The hyperfine ground state of an organic triplet with 4 nuclei

A spin 1, S₁, has H = Σ A S₁·I (model values, MHz) with 1 × ¹H (I = 1/2, A = 30), 2 × ¹³C (I = 1/2, A = 12) and 1 × ¹⁴N (I = 1, A = 4). Bound the lowest energy E₀.

Bounds are rounded outwards (lower ones down, upper ones up), term by term in the sums for δ. Errors come from the printed bounds.

E₀ is at least the sum of the minima of H's parts, and for spins a ≤ b a dot product lies between −a(b+1) and ab. Nucleus by nucleus, E₀ ≥ −30×(1/2)×(1 + 1) − 2×12×(1/2)×(1 + 1) − 4×1×(1 + 1) = −62.

Call the groups' total spins S₂ to S₄. A star of bonds has no sign problem, so by Perron–Frobenius the ground state has each at its largest size, K = 1/2 for S₂, 2×1/2 = 1 for S₃ and 1 for S₄. Lieb–Mattis gives its total spin, S = |1/2 + 1 + 1 − 1| = 3/2. The collinear state gives E₀ ≤ −1×(30×1/2 + 12×1 + 4×1) = −31, and group by group E₀ ≥ −30×(1/2)×(1 + 1) − 12×1×(1 + 1) − 4×1×(1 + 1) = −62.

Slice the couplings into nested layers, each with one coupling to a sum of spins S(…):
  18 S₁·S₂ ≥ −18×(1/2)×(1 + 1) = −18
  8 S₁·S(2,3) ≥ −8×1×(3/2 + 1) = −20
  4 S₁·S(2,3,4) ≥ −4×1×(5/2 + 1) = −14
So E₀ ≥ −52.

Split S₁ into 2 spins 1/2, and minimize each alone. For spin 1/2 and A > 0 the ground state has every group up and the central spin down, mixed with single flip-flops. Its energy is −ΣAK/2 − δ, where the secular equation reads δ = Σ A²K/(2ΣAK + 2δ − A). Here 2ΣAK = 62 and A²K = 30²×1/2 = 450, 12²×1 = 144, 4²×1 = 16. The right side falls with δ, so upper and lower bounds alternate, starting from half the largest A:
  δ ≤ 15 gives δ ≥ 450/62 + 144/80 + 16/88 ≥ 7.258 + 1.8 + 0.181 = 9.239
  δ ≥ 9.239 gives δ ≤ 450/50.478 + 144/68.478 + 16/76.478 ≤ 8.92 + 2.11 + 0.21 = 11.24
  δ ≤ 11.24 gives δ ≥ 450/54.48 + 144/72.48 + 16/80.48 ≥ 8.259 + 1.986 + 0.198 = 10.443
  δ ≥ 10.443 gives δ ≤ 450/52.886 + 144/70.886 + 16/78.886 ≤ 8.509 + 2.032 + 0.203 = 10.744
So E₀ ≥ −2×(62/4 + 10.744) = −52.488. That does not improve on the layers.

From above, couple spins of sizes a and b to c (a ⊗ b → c), step by step. In a coupled state Sᵢ acts as gᵢS(X) (projection theorem), with g = 1 at first. Joining X to Y adds the energy G times the product S(X)·S(Y), where G = Σ A gᵢgⱼ over the bonds between them:
  S₁ with S₂, 1 ⊗ 1/2 → 1/2: product (0.75 − 2 − 0.75)/2 = −1, G = 30, energy −30; g scales by (2 − 1)/0.75 = 4/3 and −1/3.
  S(1,2) with S₃, 1/2 ⊗ 1 → 1/2: product (0.75 − 0.75 − 2)/2 = −1, G = 12×(4/3) = 16, energy −16; g scales by (0.75 − 1)/0.75 = −1/3 and 4/3.
  S(1,2,3) with S₄, 1/2 ⊗ 1 → 3/2: product (3.75 − 0.75 − 2)/2 = 0.5, G = 4×(−4/9) = −16/9, energy −8/9.
So E₀ ≤ −30 − 16 − 8/9 = −422/9, with S = 3/2.

Diagonalizing 9 states certifies −48.834 ≤ E₀ ≤ −48.833 MHz. Measured from the upper end, and relative to the 17.833 that it gains below the collinear state, the errors are 74% for nuclei, 74% for groups, 18% for layers, 20% for δ and 11% for the coupled state. At total Sᶻ = 3/2, ⟨Sᶻ⟩ ≈ −0.447 for S₁, 0.212 for S₂, 0.757 for S₃ and 0.978 for S₄.